Raising a lower bound a few operators at a time: 4 electrons in 5 orbitals of the benzenium ion with its C5–H11 bond stretched to 2.50 Å

The benzenium ion (C₆H₇⁺, SMILES C1=C[CH+]C=CC1, with its heavy atoms numbered from the left), with its C5–H11 bond stretched from 1.08 to 2.50 Å. Bond lengths in Å: C2–C3, C3–C4 1.40; C4–C5 1.37. We keep 4 electrons in 5 localized RHF/6-31G orbitals, and freeze the other 38. Filled in the mean field: 1 = σ(C5–H11), 2 = π(C3–C4–C5). Empty: 3 = π*(C4–C5), 4 = π*(C2–C3–C4), 5 = σ*(C5–H11).

Let a_p and b_p remove an up and a down electron from orbital p, and E_pq = a_p†a_q + b_p†b_q. Then H = Σ h_pq E_pq + ½ Σ (pq|rs) (E_pq E_rs − δ_qr E_ps) is defined by these rounded integrals, with h_pq = h_qp and (pq|rs) = (qp|rs) = (rs|pq). Any others are set to zero. That can drop small repulsion integrals. With that and the rounding, this H is only a model of the active space. Energies are in millihartree.
h11 = −1540, h22 = −1524, h33 = −1343, h44 = −919, h55 = −1327, h15 = −209, h23 = 103, h24 = −117, h34 = 45
(11|11) = 448, (11|22) = 260, (11|33) = 352, (11|44) = 169, (11|55) = 436, (22|22) = 409, (22|33) = 400, (22|44) = 342, (22|55) = 238, (33|33) = 499, (33|44) = 271, (33|55) = 317, (44|44) = 492, (44|55) = 161, (55|55) = 482
(12|12) = 8, (13|13) = 25, (15|15) = 176, (23|23) = 103, (24|24) = 68, (25|25) = 5, (34|34) = 22, (35|35) = 16
(11|15) = 50, (11|23) = −75, (11|24) = 36, (22|15) = 83, (22|23) = 33, (22|24) = 45, (22|34) = 37, (33|15) = 137, (33|23) = −57, (33|24) = 64, (33|34) = 20, (44|15) = 41, (44|23) = 60, (44|24) = −63, (44|34) = 8, (55|15) = −28, (55|23) = −63, (55|24) = 31
(12|13) = −14, (12|14) = 2, (12|25) = 6, (12|35) = −10, (13|14) = −2, (13|25) = −10, (13|35) = 19, (14|35) = −2, (15|23) = −43, (15|24) = 15, (15|34) = −2, (23|24) = 8, (23|34) = 33, (24|34) = 26, (25|35) = −8

E₀ is the lowest energy of this finite-basis H for 4 electrons with total spin 0. ⟨H⟩ is linear in the moments γ_pq = ⟨E_pq⟩ and Γ(pq|rs) = ⟨E_pq E_rs⟩ − δ_qr γ_ps, the spin-free one- and two-electron reduced density matrices (RDMs). As H is real, we can take the state to be real, with γ_pq = γ_qp and Γ(pq|rs) = Γ(rs|pq) = Γ(qp|sr). Minimizing ⟨H⟩ over all values of the moments that meet a chosen set of necessary conditions is a semidefinite program, and gives a lower bound (the variational 2-RDM method, or bootstrap).

Our operators are the excitations E_pq, the triplet excitations M_pq = √6 b_p†a_q, the singlet pairs S_pq = b_q a_p + b_p a_q, the triplet pairs T_pq = √6 a_q a_p, the hole pairs S† and T†, and c_p = √2 a_p and c†. The square roots only clear fractions. Averaging a state over all directions of its spin leaves γ and Γ unchanged, so we always do so, for trial states too. Then γ and Γ determine the averages of our operators' products. Normal ordering gives
⟨E_pq†E_rs⟩ = δ_pr γ_qs + Γ(qp|rs)
⟨M_pq†M_rs⟩ = 3δ_pr γ_qs − Γ(qp|rs) − 2Γ(qs|rp)
⟨S_pq†S_rs⟩ = Γ(pr|qs) + Γ(ps|qr)
⟨T_pq†T_rs⟩ = Γ(pr|qs) − Γ(ps|qr)
For holes, add 2δ_pq w_rs + 2δ_rs w_pq − δ_ps w_rq − δ_rq w_ps to each Γ(pq|rs), where w = δ − γ.

The N-representability conditions that we impose are:
- Sum rules, two for the number of electrons and one for the total spin: Σ γ_pp = 4, Σ_r Γ(pq|rr) = 3γ_pq and Σ_r Γ(pr|rq) = 0.
- Box bounds: 0 ≤ γ_pp ≤ 2, 0 ≤ Γ(pp|qq) ≤ 4, and any other γ is within ±1 and Γ within ±2.
- ⟨A†A⟩ ≥ 0 for each single operator A above.
- The square O†O has ⟨O†O⟩ ≥ 0 for every real combination O of the operators in a chosen basis, so that their moment matrix ⟨A†B⟩ is positive semidefinite. It has a block for each type of operator, and the constant 1 counts as type E. Complete blocks give the P (S, T), Q (S†, T†) and G (E, M) conditions.

This H is small enough to diagonalize, so we do that first. To make a trial state, we take the main kets of the exact lowest state, and optimize and round their amplitudes. This trial state, which we don't normalize, gives an upper bound. In its kets, pq creates the singlet pair a_p†b_q† + a_q†b_p†, and pp creates a_p†b_p†.
ψ = 100|11 22⟩ − 41|22 55⟩ − 14|11 33⟩ − 9|15 22⟩ − 6|11 44⟩ + 6|33 55⟩ − 5|12 35⟩ − 4|11 23⟩ + 3|44 55⟩ + 2|15 33⟩ − 2|22 33⟩ + 2|23 55⟩ − |15 24⟩
Its energy is U ≈ −4344.307, and its correlation energy, counted from its first ket, is 97. The orbitals hold 1.69, 1.94, 0.05, 0.01 and 0.30 electrons, each rounded separately. By the gap we mean U minus the lower bound, and by a gain or loss a rise or fall of the lower bound. We also solve with complete blocks beforehand, and use that bound and E₀ to judge our progress and decide when to stop.

We start from the 60 operators that come nearest to annihilating ψ, and add 5 by a quick search that, after each solve, takes the candidate with the highest estimated gain per operator. That gives this basis:
Block E: all but the constant, E11, E12, E22, E31, E32, E35, E41, E42, E45, E52 and E55
Block M: all but M31, M32, M35, M41, M42, M45, M51 and M52
Block S: all but S11, S12, S25 and S55
Block S†: S12†, S15†, S22†, S23†, S24†, S25†
Block T: all but T12 and T25
Block T†: T12†, T15†, T23†, T24†, T25†
Block c: c3, c4
Block c†: c1†, c2†
The bound is then −4605.3.

At each step we look for single operators or small groups that would rule out the current minimizer, and shortlist them, mainly by cheap estimates that use ψ. We try each candidate by solving again, and keep the one that raises the bound most per operator. Those that we show or work through are picked afterwards: the winner, and a sample that favours large gains and violations. Choices are made before rounding, and ties or very near ties are broken arbitrarily. Gains, losses and computed bounds follow from the rounded gaps, so a very small gain or loss shows as zero. Moments, matrix entries, weights and other diagnostics are each rounded from unrounded values, so they can disagree in the last digits, or show as zero when small. Numbers are computed in floating point unless they are called proved. Proved bounds are rounded outwards, and the windows between them come from the printed numbers, as do percentages. By the minimizer we mean the optimal moments, taken near their analytic centre if they aren't unique.

The dual solution is a certificate: it writes ⟨H⟩ as the bound plus nonnegative terms, such as weighted squares. A term's slack is its value in ψ, so the slacks add up to the gap and show where the bound, or ψ, falls short. In a tight certificate, an operator's square can therefore have a large weight only if the operator nearly annihilates ψ. A certificate's split into squares isn't unique, so squares that we quote in different places can come from different splits. In tables, O combines the new operators, and perhaps some already in the basis, so that its square has a negative average at the minimizer.

Step 1. The gap is 261.0. We try 39 candidates, and show 9.
add | O | ⟨O†O⟩ | in ψ | gain
E31 | E31 + 0.9 E13 − 0.8 E25 | −5.2 | 1.5 | 79.8
M31 | M14 + 0.7 M31 | −6.6 | 2.4 | 87.7
M42 | M15 + 0.9 M55 − 0.6 M11 − 0.3 M43 + 0.2 M42 | −0.17 | 0.68 | 1.2
M52 | M25 − 0.8 M52 | −8.0 | 3.2 | 56.6
S11 | S34 − 0.8 S11 | −5.3 | 2.1 | 58.8
S55 | S33 + S55 | −7.7 | 0.70 | 85.2
S11† | S15† + 0.9 S11† | −0.90 | 0.26 | 16.5
S35† | S12† − 0.9 S35† | −2.4 | 1.1 | 25.5
T12 | T35 + 0.6 T45 − 0.5 T12 | −0.88 | 1.2 | 3.1
We keep M31, which moves an electron from σ(C5–H11) to π*(C4–C5) and flips its spin. The new certificate has M31 in the square of M25 − 0.42 M13 + 0.38 M31 + 0.35 M53 + …, with weight 26, and its cross terms with M31 supply all of the coefficient 25 of Γ(13|13) in ⟨H⟩.

Step 2. The gap is 173.3. We try 35 candidates.
Slack in each block or other part of the certificate, leaving out any that rounds to zero: box bounds 51, single operators 8, E 36, M 48, S 27, S† 2, T 1.
As a check, we then solve for each operator not yet in block E, with these gains: the constant → 2.0; E11 → 4.0; E12 → 3.4; E22 → 2.0; E31 → 1.3; E32 → 4.6; E35 → 28.6; E41 → 0.0; E42 → 5.9; E45 → 1.1; E52 → 13.9; E55 → 13.8.
And for each not yet in block M: M32 → 8.9; M35 → 34.2; M41 → 0.1; M42 → 0.8; M45 → 4.0; M51 → 8.1; M52 → 24.1.
And for each not yet in block S: S11 → 4.1; S12 → 20.1; S25 → 5.3; S55 → 89.2.
And for each not yet in block S†: S11† → 12.3; S13† → 0.0; S14† → 0.0; S33† → 12.4; S34† → 0.4; S35† → 0.0; S44† → 0.7; S45† → 0.0; S55† → 12.5.
And for each not yet in block T: T12 → 0.5; T25 → 1.6.
And for each not yet in block T†: T13† → 0.0; T14† → 0.3; T34† → 0.0; T35† → 0.0; T45† → 0.0.
The best of these is also the best of our candidates. We keep S55, which takes a singlet pair from σ*(C5–H11). The new certificate has S55 in the square of S55 − 0.8 S15 − 0.14 S24 + 0.08 S33 + …, with weight 48, and its cross terms with S55 supply all of the coefficient 16 of Γ(35|35) in ⟨H⟩.

Step 3. The gap is 84.1. We try 38 candidates.
Terms with most slack, taking at most one from each block: the square of S55 − 0.71 S15 + 0.54 S33 + 0.19 S22 + … with weight 42 has 19; the square of E15 + 0.66 E51 + 0.29 E33 − 0.26 E23 + … with weight 132 has 19.
As a check, we then solve for each operator not yet in block E, with these gains: the constant → 1.9; E11 → 2.1; E12 → 0.9; E22 → 2.0; E31 → 3.1; E32 → 0.6; E35 → 0.1; E41 → 0.0; E42 → 1.9; E45 → 0.0; E52 → 2.8; E55 → 0.9.
And for each not yet in block M: M32 → 5.0; M35 → 2.2; M41 → 0.0; M42 → 0.1; M45 → 0.7; M51 → 17.5; M52 → 5.0.
And for each not yet in block S: S11 → 28.4; S12 → 9.0; S25 → 0.2.
And for each not yet in block S†: S11† → 0.6; S13† → 0.5; S14† → 0.0; S33† → 4.9; S34† → 0.1; S35† → 2.0; S44† → 0.9; S45† → 0.0; S55† → 1.5.
And for each not yet in block T: T12 → 0.2; T25 → 0.1.
And for each not yet in block T†: T13† → 0.0; T14† → 0.0; T34† → 0.0; T35† → 0.1; T45† → 0.0.
And for each not yet in block c†: c3† → 0.0; c4† → 0.0; c5† → 0.2.
The best of these is also the best of our candidates. We keep S11, which takes a singlet pair from σ(C5–H11). To see why S55 and S11 go together, note that S55|22 55⟩ = S11|11 22⟩. These kets have amplitudes −41 and 100 in ψ, so they cancel in S55 + 0.41 S11. Its square averages to 0.0002 in ψ, against 0.57 for S55 alone. The new certificate has S11 in the square of S55 + 0.46 S11 + 0.25 S33 − 0.15 S23 + …, with weight 41, and its cross terms with S11 supply 75 of the coefficient 176 of Γ(15|15) in ⟨H⟩.

If a square averages to −v at the minimizer, forcing it up to zero should raise the bound by about kv²/2, where k is its stiffness. A new operator often gains more than that, since it allows other squares too. One extra solve gives the stiffness of every square: 1/k = gᵀ(∇²Φ)⁻¹g, where g is the gradient of that average with respect to the independent moments, and Φ = −μ Σ log det is the interior-point solver's barrier, summed over the blocks and scalar inequalities, at the central path's point with μ = gap/200. These estimates can be a poor guide, so we leave them out at steps where box bounds account for much of the gap.

Step 4. The gap is 55.7. We try 33 candidates, and show 10.
(a) The minimizer has γ23 = 0.11 (−0.07 in ψ; coefficient 206 in ⟨H⟩, counting every term with this moment) and Γ(22|22) = 1.57 (1.93 in ψ). For A = S22†, B = S23† and C = S33†,
⟨A†A⟩ = 4 − 4γ22 + 2Γ(22|22) = 0.29
⟨A†B⟩ = −2γ23 + 2Γ(22|23) = −0.20, ⟨B†B⟩ = 2 − γ22 − γ33 + Γ(22|33) + Γ(23|32) = 0.14
⟨A†C⟩ = 2Γ(23|23) = −0.92, ⟨B†C⟩ = −2γ23 + 2Γ(23|33) = −0.22, ⟨C†C⟩ = 4 − 4γ33 + 2Γ(33|33) = 3.67
So O = A + 0.9B + 0.3C has ⟨O†O⟩ = −0.30, against 0.17 in ψ.
Adding S33† would give the enlarged matrix the lowest eigenvalue −0.16, whose eigenvector's square has stiffness 700, which suggests a gain of 9.0. It gains 7.5.
(b) The minimizer has Γ(13|25) = 1.14 (0.09 in ψ; coefficient −20 in ⟨H⟩), Γ(11|22) = 3.21, Γ(12|21) = −1.40, Γ(15|23) = 0.27, Γ(33|55) = 0.25 and Γ(35|53) = −0.11. For O = S35 − 0.6 S12,
⟨O†O⟩ = [Γ(33|55) + Γ(35|53)] + 0.36[Γ(11|22) + Γ(12|21)] − 1.2[Γ(13|25) + Γ(15|23)] = 0.14 + 0.65 − 1.69 = −0.90, against 0.42 in ψ.
Adding S12 would give eigenvalue −0.75 and stiffness 4.1, so we expect 1.2. It gains 15.0.
Gains from other candidates: E11 → 7.8; E32 → 5.2; M32 → 6.9; M32 and M51 → 14.5; M51 → 6.7; M52 → 9.2; S35† → 4.2; T25 → 1.1.
We keep S12, which takes a singlet pair from σ(C5–H11) and π(C3–C4–C5). Note that S35|12 35⟩ = −2 S12|11 22⟩. These kets have amplitudes −5 and 100 in ψ, so they cancel in S35 − 0.1 S12. Its square averages to 0.0064 in ψ, against 0.023 for S35 alone. The new certificate has S12 in the square of S35 + 0.61 S13 − 0.19 S12 + 0.17 S14, with weight 51, and its cross terms with S12 supply −19 of the coefficient −20 of Γ(13|25) in ⟨H⟩.

Step 5. The gap is 40.7. We try 34 candidates, and show 7.
Slack by part: E 11.9, M 12.6, S 13.9, S† 1.5, T 0.8.
The off-diagonal moments that lower the minimizer's energy most, relative to ψ, are Γ(15|23) = 0.53 (0.08 in ψ; coefficient −86 in ⟨H⟩), Γ(11|23) = 0.13 (−0.12 in ψ; coefficient −150 in ⟨H⟩), Γ(15|33) = −0.10 (−0.01 in ψ; coefficient 274 in ⟨H⟩) and Γ(15|22) = −0.32 (−0.17 in ψ; coefficient 166 in ⟨H⟩).
The minimizer has Γ(12|35) = 0.34 (0.08 in ψ; coefficient −20 in ⟨H⟩) and Γ(15|23) = 0.53 (0.08 in ψ; coefficient −86 in ⟨H⟩). For A = S13, B = S25, C = S35 and D = S12,
⟨A†A⟩ = Γ(11|33) + Γ(13|31) = 0.13
⟨A†B⟩ = Γ(12|35) + Γ(15|32) = 0.153, ⟨B†B⟩ = Γ(22|55) + Γ(25|52) = 0.22
⟨A†C⟩ = Γ(13|35) + Γ(15|33) = −0.031, ⟨B†C⟩ = Γ(23|55) + Γ(25|53) = −0.02, ⟨C†C⟩ = Γ(33|55) + Γ(35|53) = 0.06
⟨A†D⟩ = Γ(11|23) + Γ(12|31) = 0.20, ⟨B†D⟩ = Γ(12|25) + Γ(15|22) = −0.27, ⟨C†D⟩ = Γ(13|25) + Γ(15|23) = 0.23, ⟨D†D⟩ = Γ(11|22) + Γ(12|21) = 1.89
So O = A − 0.8B + 0.6C − 0.3D has ⟨O†O⟩ = −0.13, against 0.24 in ψ.
Adding S25 would give eigenvalue −0.079 and stiffness 340, so we expect 1.1. It gains 2.9.
Other candidates:
add | lowest eigenvector of the enlarged matrix | eigenvalue −v | eigenvector's square in ψ | k | kv²/2 | gain
E32 | 0.6 E23 − 0.6 E15 − 0.4 E51 + 0.3 E32 + … | −0.18 | 0.10 | 1000 | 16 | 14.6
M32 | 0.8 M23 + 0.5 M15 − 0.2 M22 − 0.2 M32 + … | −0.28 | 0.31 | 110 | 4.3 | 6.5
M41 | 0.7 M21 − 0.5 M25 + 0.3 M13 + 0.05 M41 + … | −0.012 | 0.11 | 880 | 0.1 | 0.3
M51 | 0.7 M15 + 0.4 M23 − 0.3 M51 + 0.3 M11 + … | −0.41 | 0.019 | 24 | 2.0 | 3.6
S33† | 0.9 S22† + 0.4 S23† + 0.3 S33† + 0.1 S24† + … | −0.22 | 0.093 | 420 | 10 | 9.6
T13†, T35† | 0.8 T12† + 0.5 T13† − 0.2 T25† + 0.2 T35† | −0.063 | 0.32 | 15 | <0.1 | 0.1
We keep E32, which moves an electron from π(C3–C4–C5) to π*(C4–C5). Note that E23|11 33⟩ = E32|11 22⟩. These kets have amplitudes −14 and 100 in ψ, so they cancel in E23 + 0.14 E32. Its square averages to 0.011 in ψ, against 0.050 for E23 alone. The new certificate has E32 in the square of E15 − 0.93 E23 + 0.76 E24 − 0.32 E32 + …, with weight 39, and its cross terms with E32 supply −25 of the coefficient −86 of Γ(15|23) in ⟨H⟩.

Step 6. The gap is 26.07. We try 32 candidates, and show 8.
Terms with most slack: the square of E15 − 0.95 E23 + 0.78 E24 + 0.74 E34 + … with weight 38 has 6; the square of S33 + 0.92 S44 + 0.39 S15 + 0.36 S22 + … with weight 45 has 4.3.
The minimizer has Γ(12|45) = −0.21 (−0.01 in ψ; coefficient 0 in ⟨H⟩) and Γ(15|42) = 0.12 (0.02 in ψ; coefficient 30 in ⟨H⟩). For A = T14, B = T25 and C = T13,
⟨A†A⟩ = Γ(11|44) − Γ(14|41) = 0.135
⟨A†B⟩ = Γ(12|45) − Γ(15|42) = −0.325, ⟨B†B⟩ = Γ(22|55) − Γ(25|52) = 0.721
⟨A†C⟩ = Γ(11|34) − Γ(13|41) = −0.112, ⟨B†C⟩ = Γ(12|35) − Γ(15|32) = 0.331, ⟨C†C⟩ = Γ(11|33) − Γ(13|31) = 0.23
So O = A + 0.6B − 0.3C has ⟨O†O⟩ = −0.027, against 0.28 in ψ.
Adding T25 would give eigenvalue −0.028 and stiffness 71, so we expect 0.03. It gains 0.07.
Other candidates:
add | eigenvector | −v | in ψ | k | kv²/2 | gain
E11, E22, E55 | 0.5 E22 − 0.5 E11 − 0.4 E55 + 0.3 E15 + … | −0.17 | 0.022 | 260 | 3.8 | 15.32
M32 | 0.8 M23 + 0.4 M15 − 0.3 M22 − 0.2 M32 + … | −0.15 | 0.13 | 210 | 2.4 | 2.88
M51 | 0.7 M15 − 0.4 M24 + 0.3 M23 − 0.3 M51 + … | −0.34 | 0.016 | 30 | 1.7 | 2.15
S25 | 0.7 S13 − 0.5 S25 + 0.3 S35 − 0.2 S14 + … | −0.076 | 0.10 | 410 | 1.2 | 1.63
S33† | 0.8 S22† + 0.5 S23† + 0.2 S33† + 0.1 S24† + … | −0.15 | 0.054 | 480 | 5.4 | 5.08
S55† | S15† − 0.1 S55† − 0.03 S22† + … | −0.048 | 0.012 | 740 | 0.85 | 1.94
T12 | T45 + 0.1 T14 + 0.1 T35 − 0.09 T12 + … | −0.023 | 0.038 | 200 | 0.05 | 0.11
We keep E11, E22 and E55. The sum E22 + E33 counts the electrons in π(C3–C4–C5) and π*(C4–C5) together, and that number fluctuates much less than its parts: its variance is 0.016 in ψ, against 0.10 for E22 alone. The new certificate has E22 in the square of E23 − 0.74 E55 + 0.72 E22 + 0.56 E33 + …, with weight 61, and its cross terms with E22 supply 88 of the coefficient 206 of γ23 in ⟨H⟩.

Step 7. The gap is 10.75. We try 29 candidates, and show 10.
Terms with most slack: the square of E24 − 0.75 E23 + 0.71 E15 + 0.57 E34 + … with weight 56 has 2.3; the square of M33 + 0.76 M23 − 0.34 M55 + 0.27 M34 + … with weight 23 has 1.9; the square of S35 + 0.79 S13 − 0.19 S12 + 0.07 S14 + … with weight 47 has 1.8.
Off the diagonal, the energy is lowered most by γ24 = 0.032 (0.003 in ψ; coefficient −234 in ⟨H⟩), Γ(23|23) = −0.33 (−0.27 in ψ; coefficient 103 in ⟨H⟩) and Γ(15|23) = 0.15 (0.08 in ψ; coefficient −86 in ⟨H⟩).
The minimizer has Γ(12|45) = −0.06 (−0.01 in ψ; coefficient 0 in ⟨H⟩) and Γ(14|25) = 0.15 (0.02 in ψ; coefficient 0 in ⟨H⟩). For A = M15, B = M24 and C = M51,
⟨A†A⟩ = 3γ55 − 2Γ(11|55) − Γ(15|51) = 0.83
⟨A†B⟩ = −2Γ(12|45) − Γ(15|42) = 0.052, ⟨B†B⟩ = 3γ44 − 2Γ(22|44) − Γ(24|42) = 0.03
⟨A†C⟩ = −3Γ(15|15) = 2.03, ⟨B†C⟩ = −2Γ(14|25) − Γ(15|24) = −0.11, ⟨C†C⟩ = 3γ11 − 2Γ(11|55) − Γ(15|51) = 5.07
So O = A − B − 0.4C has ⟨O†O⟩ = −0.14, against 0.037 in ψ.
Adding M51 would give eigenvalue −0.087 and stiffness 58, so we expect 0.22. It gains 0.40.
Other candidates:
add | eigenvector | −v | in ψ | k | kv²/2 | gain
E12 | 0.8 E53 − 0.5 E12 − 0.2 E54 + 0.1 E13 + … | −0.086 | 0.043 | 300 | 1.1 | 1.28
E42 | 0.7 E24 + 0.6 E15 + 0.3 E51 + 0.1 E42 + … | −0.020 | 0.012 | 9800 | 2.0 | 1.70
M32 | 0.9 M23 − 0.3 M55 + 0.3 M11 − 0.1 M32 + … | −0.071 | 0.021 | 570 | 1.4 | 1.18
M41 | 0.9 M21 + 0.3 M13 + 0.2 M53 + 0.025 M41 + … | −0.0029 | 0.12 | 740 | <0.01 | 0.02
S25 | 0.9 S13 − 0.4 S25 − 0.2 S35 + 0.1 S45 + … | −0.051 | 0.040 | 810 | 1.1 | 1.19
S11† | 0.9 S15† + 0.4 S22† + 0.2 S11† + 0.08 S24† + … | −0.018 | 0.021 | 350 | 0.06 | 0.10
S11†, S33†, S44† | 0.8 S22† + 0.6 S15† + 0.2 S11† + 0.1 S33† + … | −0.074 | 0.0060 | 230 | 0.63 | 0.60
S13† | 0.9 S25† − 0.4 S13† + 0.1 S12† | −0.034 | 0.050 | 540 | 0.31 | 0.34
T12 | 0.9 T45 − 0.4 T13 + 0.1 T35 − 0.08 T12 + … | −0.027 | 0.036 | 650 | 0.24 | 0.33
We keep E42, which moves an electron from π(C3–C4–C5) to π*(C2–C3–C4). Note that E24|11 44⟩ = E42|11 22⟩. These kets have amplitudes −6 and 100 in ψ, so they cancel in E24 + 0.06 E42. Its square averages to 0.00084 in ψ, against 0.0080 for E24 alone. The new certificate has E42 in the square of E24 + 0.94 E15 + 0.44 E51 + 0.1 E42 + …, with weight 64, and its cross terms with E42 supply 12 of the coefficient 30 of Γ(15|24) in ⟨H⟩.

Step 8. The gap is 9.05. We try 28 candidates, and show 8.
Slack by part: E 2.1, M 3.3, S 3.1, S† 0.2, T 0.4.
(a) The minimizer has Γ(12|35) = 0.18 (0.08 in ψ; coefficient −20 in ⟨H⟩), γ11 = 1.70, γ55 = 0.30, Γ(12|21) = −1.66 and Γ(35|53) = −0.05. For O = E21 − 0.6 E35,
⟨O†O⟩ = [γ11 + Γ(12|21)] + 0.36[γ55 + Γ(35|53)] − 1.2Γ(12|35) = 0.040 + 0.090 − 0.216 = −0.086, against 0.068 in ψ.
Adding E35 would give eigenvalue −0.077 and stiffness 270, so we expect 0.80. It gains 0.94.
(b) The minimizer has γ22 = 1.92 and γ33 = 0.07. For O = E53 − 0.5 E12,
⟨O†O⟩ = [γ33 + Γ(35|53)] + 0.25[γ22 + Γ(12|21)] − Γ(12|35) = 0.020 + 0.065 − 0.180 = −0.095, against 0.045 in ψ.
Adding E12 would give eigenvalue −0.086 and stiffness 320, so we expect 1.2. It gains 1.35.
(c) The minimizer has Γ(25|53) = −0.043 (0.00 in ψ; coefficient −16 in ⟨H⟩), Γ(23|23) = −0.332 (−0.27 in ψ; coefficient 103 in ⟨H⟩), γ33 = 0.072, γ55 = 0.299, Γ(22|33) = 0.015, Γ(23|32) = 0.007, Γ(23|55) = −0.005 and Γ(55|55) = 0.283. For O = M23 − 0.8 M55 − 0.2 M32,
⟨O†O⟩ = [3γ33 − 2Γ(22|33) − Γ(23|32)] + 0.64[3γ55 − 3Γ(55|55)] + 0.04[3γ22 − 2Γ(22|33) − Γ(23|32)] + 1.28[Γ(23|55) + 2Γ(25|53)] + 1.2Γ(23|23) = 0.179 + 0.031 + 0.229 − 0.116 − 0.398 = −0.075, against 0.041 in ψ.
Adding M32 would give eigenvalue −0.069 and stiffness 610, so we expect 1.5. It gains 0.99.
Gains from other candidates: M42 → 0.09; M52 → 0.02; S25 → 1.22; S13† → 0.46; T13† and T35† → 0.21.
We keep E12, which moves an electron from π(C3–C4–C5) to σ(C5–H11). Note that E53|12 35⟩ = 2 E12|22 55⟩. These kets have amplitudes −5 and −41 in ψ, so they cancel in E53 − 0.24 E12. Its square averages to 0.030 in ψ, against 0.052 for E53 alone. The new certificate has E12 in the square of E53 − 0.4 E12 − 0.31 E25 + 0.29 E13 + …, with weight 22, and its cross terms with E12 supply −18 of the coefficient −20 of Γ(12|35) in ⟨H⟩.

Step 9. The gap is 7.70. We try 25 candidates, and show 7.
Off the diagonal, the energy is lowered most by γ24 = 0.032 (0.003 in ψ; coefficient −234 in ⟨H⟩), Γ(23|23) = −0.33 (−0.27 in ψ; coefficient 103 in ⟨H⟩) and γ23 = −0.098 (−0.073 in ψ; coefficient 206 in ⟨H⟩).
add | eigenvector | −v | in ψ | k | kv²/2 | gain
M32, M51 | 0.7 M23 − 0.6 M15 + 0.3 M51 − 0.2 M32 + … | −0.16 | 0.016 | 74 | 0.95 | 1.88
M32 | 0.7 M23 − 0.4 M55 + 0.4 M11 − 0.1 M32 + … | −0.072 | 0.0091 | 720 | 1.9 | 0.94
M51 | 0.6 M15 − 0.5 M23 − 0.4 M24 − 0.3 M51 + … | −0.048 | 0.038 | 87 | 0.10 | 0.18
S25 | 0.7 S13 − 0.5 S35 + 0.2 S45 − 0.2 S25 + … | −0.010 | 0.024 | 2300 | 0.12 | 0.19
S11† | 0.8 S15† + 0.5 S22† + 0.2 S11† + 0.1 S23† + … | −0.010 | 0.024 | 190 | 0.01 | 0.02
S33† | 0.9 S22† + 0.5 S15† + 0.1 S33† + 0.03 S24† + … | −0.049 | 0.020 | 200 | 0.24 | 0.35
S44† | 0.7 S22† + 0.6 S15† + 0.5 S23† + 0.04 S44† + … | −0.0061 | 0.033 | 250 | <0.01 | 0.01
We keep M32 and M51.

Step 10. The gap is 5.82. We try 20 candidates, and show 10.
(a) The minimizer has Γ(12|52) = −0.024 (−0.001 in ψ; coefficient 12 in ⟨H⟩). For A = S15†, B = S22† and C = S11†,
⟨A†A⟩ = 2 − γ11 − γ55 + Γ(11|55) + Γ(15|51) = 0.039
⟨A†B⟩ = 2Γ(12|52) = −0.047, ⟨B†B⟩ = 4 − 4γ22 + 2Γ(22|22) = 0.098
⟨A†C⟩ = −2γ15 + 2Γ(11|15) = −0.122, ⟨B†C⟩ = 2Γ(12|12) = −0.016, ⟨C†C⟩ = 4 − 4γ11 + 2Γ(11|11) = 0.56
So O = A + 0.5B + 0.2C has ⟨O†O⟩ = −0.013, against 0.029 in ψ.
Adding S11† would give eigenvalue −0.011 and stiffness 330, so we expect 0.02. It gains 0.03.
(b) The minimizer has Γ(24|55) = 0.012 (0.003 in ψ; coefficient 62 in ⟨H⟩) and Γ(25|54) = 0.002 (−0.001 in ψ; coefficient 0 in ⟨H⟩). For A = M24, B = M55, C = M42 and D = M51,
⟨A†A⟩ = 3γ44 − 2Γ(22|44) − Γ(24|42) = 0.0254
⟨A†B⟩ = −Γ(24|55) − 2Γ(25|54) = −0.0172, ⟨B†B⟩ = 3γ55 − 3Γ(55|55) = 0.054
⟨A†C⟩ = −3Γ(24|24) = 0.381, ⟨B†C⟩ = −Γ(24|55) − 2Γ(25|54) = −0.02, ⟨C†C⟩ = 3γ22 − 2Γ(22|44) − Γ(24|42) = 5.78
⟨A†D⟩ = −2Γ(14|25) − Γ(15|24) = 0.022, ⟨B†D⟩ = 3γ15 − 3Γ(15|55) = −0.45, ⟨C†D⟩ = −2Γ(12|45) − Γ(15|42) = 0.02, ⟨D†D⟩ = 3γ11 − 2Γ(11|55) − Γ(15|51) = 5.04
So O = A + 0.6B − 0.06C + 0.05D has ⟨O†O⟩ = −0.012, against 0.0094 in ψ.
Adding M42 would give eigenvalue −0.015 and stiffness 420, so we expect 0.05. It gains 0.24.
Gains from other candidates: E31 → 0.12; E35 → 0.16; M35 → 0.01; S11† and S33† → 0.21; S11†, S33† and S55† → 0.61; S33† → 0.10; S44† → 0.01; T12 → 0.00.
We keep M42, which moves an electron from π(C3–C4–C5) to π*(C2–C3–C4) and flips its spin. The new certificate has M42 in the square of M24 − 0.67 M33 − 0.61 M22 − 0.07 M42 + …, with weight 47, and its cross terms with M42 supply 19 of the coefficient 68 of Γ(24|24) in ⟨H⟩.

Step 11. The gap is 5.58. We try 21 candidates, and show 8.
Slack by part: E 2.9, M 1.1, S 1.2, T 0.4.
Terms with most slack: the square of E15 − 0.71 E23 + 0.46 E51 + 0.25 E24 + … with weight 107 has 1.2; the square of S33 − 0.91 S23 − 0.69 S24 − 0.2 S34 + … with weight 37 has 0.7; the square of M21 + 0.92 M13 − 0.75 M14 − 0.3 M53 + … with weight 2.3 has 0.42.
add | eigenvector | −v | in ψ | k | kv²/2 | gain
E31, E35, E52 | 0.6 E53 + 0.5 E21 − 0.3 E35 − 0.3 E13 + … | −0.030 | 0.024 | 870 | 0.39 | 0.66
E35 | 0.8 E53 + 0.4 E21 − 0.3 E35 − 0.3 E12 + … | −0.016 | 0.033 | 1000 | 0.13 | 0.17
E52 | 0.9 E53 − 0.4 E12 − 0.2 E54 + 0.07 E52 + … | −0.0064 | 0.022 | 8600 | 0.18 | 0.18
M52 | 0.6 M13 + 0.5 M21 − 0.5 M14 + 0.05 M52 + … | −0.0090 | 0.062 | 720 | 0.03 | 0.05
S11† | 0.9 S15† + 0.5 S22† + 0.2 S11† + 0.2 S23† + … | −0.012 | 0.021 | 300 | 0.02 | 0.02
S11†, S33† | 0.7 S22† + 0.6 S15† + 0.2 S11† − 0.2 S23† + … | −0.052 | 0.013 | 190 | 0.26 | 0.20
S11†, S33†, S55† | 0.6 S22† + 0.6 S11† − 0.3 S23† + 0.3 S15† + … | −0.091 | 0.012 | 75 | 0.31 | 0.56
T12 | T45 − 0.1 T13 + 0.1 T35 − 0.021 T12 + … | −0.0020 | 0.0064 | 1100 | <0.01 | 0.00
We keep E31, E35 and E52.

Step 12. The gap is 4.92. We try 15 candidates, and show 7.
(a) The minimizer has Γ(12|12) = −0.037 (0.00 in ψ; coefficient 8 in ⟨H⟩), γ11 = 1.695, γ22 = 1.931, γ55 = 0.299, Γ(11|11) = 1.666, Γ(15|15) = −0.683, Γ(22|22) = 1.910, Γ(25|25) = −0.022 and Γ(55|55) = 0.28. For O = S11† + 0.6 S22† + 0.4 S55†,
⟨O†O⟩ = [4 − 4γ11 + 2Γ(11|11)] + 0.36[4 − 4γ22 + 2Γ(22|22)] + 0.16[4 − 4γ55 + 2Γ(55|55)] + 2.4Γ(12|12) + 1.6Γ(15|15) + 0.96Γ(25|25) = 0.552 + 0.035 + 0.538 − 0.089 − 1.093 − 0.021 = −0.078, against 0.045 in ψ.
Adding S11† and S55† would give eigenvalue −0.058 and stiffness 88, so we expect 0.15. They gain 0.20, and separately they gain 0.03 and 0.01.
(b) The minimizer has Γ(12|12) = −0.04 (0.00 in ψ; coefficient 8 in ⟨H⟩) and Γ(13|13) = −0.10 (−0.03 in ψ; coefficient 25 in ⟨H⟩). For A = S11†, B = S22†, C = S55† and D = S33†,
⟨A†A⟩ = 4 − 4γ11 + 2Γ(11|11) = 0.55
⟨A†B⟩ = 2Γ(12|12) = −0.074, ⟨B†B⟩ = 4 − 4γ22 + 2Γ(22|22) = 0.09
⟨A†C⟩ = 2Γ(15|15) = −1.37, ⟨B†C⟩ = 2Γ(25|25) = −0.04, ⟨C†C⟩ = 4 − 4γ55 + 2Γ(55|55) = 3.37
⟨A†D⟩ = 2Γ(13|13) = −0.20, ⟨B†D⟩ = 2Γ(23|23) = −0.61, ⟨C†D⟩ = 2Γ(35|35) = 0.09, ⟨D†D⟩ = 4 − 4γ33 + 2Γ(33|33) = 3.86
So O = A + B + 0.4C + 0.2D has ⟨O†O⟩ = −0.25, against 0.024 in ψ.
Adding S11†, S33† and S55† would give eigenvalue −0.12 and stiffness 76, so we expect 0.55. They gain 0.61, and separately they gain 0.03, 0.05 and 0.01.
Gains from other candidates: S11† → 0.03; S11† and S33† → 0.27; S11†, S33† and S44† → 0.51; S33† → 0.05; S44† → 0.00.
We keep S11†, S33† and S55†.

With 19 operators added, the bound is −4348.62 and the gap is 4.31. We stop here, because little is left to gain in this way.

To judge what completing one block would gain, we can add up kv²/2 over the negative eigenvectors that it would have at the last minimizer:
block | lowest eigenvalue | Σ kv²/2 | gain
E | −0.00091 | 0.01 | 0.02
M | 0 | 0 | 0.00
S | −0.00010 | <0.01 | 0.00
S† | −0.013 | 0.25 | 0.16
T | −0.0016 | <0.01 | 0.00
T† | 0.016 | 0 | 0.00
Completing every block, which gives all of P, Q and G, would leave a gap of 4.12. Adding the T1 and T2 conditions as well, ⟨O†O + OO†⟩ ≥ 0 for every cubic O, would leave 0.730.

To see which of the first 11 choices still matter, we take each out of the final basis in turn:
operators | gain when added | loss if removed now
M31 | 87.7 | 0.00
S55 | 89.2 | 2.54
S11 | 28.4 | 3.28
S12 | 15.0 | 0.82
E32 | 14.6 | 9.75
E11, E22, E55 | 15.32 | 5.78
E42 | 1.70 | 1.26
E12 | 1.35 | 0.54
M32, M51 | 1.88 | 1.87
M42 | 0.24 | 0.21
E31, E35, E52 | 0.66 | 0.71

Every eigenstate is also stationary, with ⟨[H, E_pq]⟩ = 0, which is linear in the same moments.
This is what the most violated of these conditions would have gained at step 4, where the gap was 55.7 and our choice gained 15.0:
condition | value at the minimizer | gain
⟨[H, E15]⟩ = 0 | 112 | 3.3
⟨[H, E23]⟩ = 0 | −150 | 11.0
⟨[H, E24]⟩ = 0 | −5.0 | 0.0
⟨[H, E34]⟩ = 0 | 7.1 | 0.0
Imposing them for all p and q gains 12.3 at that step, 0.00 with the final basis, and 0.00 with complete blocks.

The sum-of-squares certificate for the conditions that we chose, rounded to rational numbers and verified in exact arithmetic, proves E₀ ≥ −4348.62. These are some of its main squares:
weight | operator | slack
124 | S44 + 0.22 S23 + 0.12 S33 + 0.1 S22 + … | 0.05
123 | E15 + 0.43 E51 + 0.35 E33 − 0.31 E23 + … | 1.02
89 | E23 + 0.61 E22 − 0.56 E55 − 0.56 E11 + … | 0.69
59 | M23 + 0.51 M24 − 0.14 M32 − 0.13 M22 + … | 0.14
40 | S55 − 0.59 S15 + 0.37 S11 + 0.17 S33 + … | 0.11
7.6 | S11† − 0.52 S23† + 0.44 S22† + 0.36 S55† + … | 0.10
Since S44 takes an electron from the nearly empty π*(C2–C3–C4), it nearly annihilates ψ, and its square averages to only 0.015 there.

With the trial state, we have proved −4348.62 ≤ E₀ ≤ −4344.30, a window of 4.32, or 4.5% of ψ's correlation energy. Our earlier diagonalization gave E₀ ≈ −4344.93, so the lower bound is off by 3.69 and the upper by 0.63.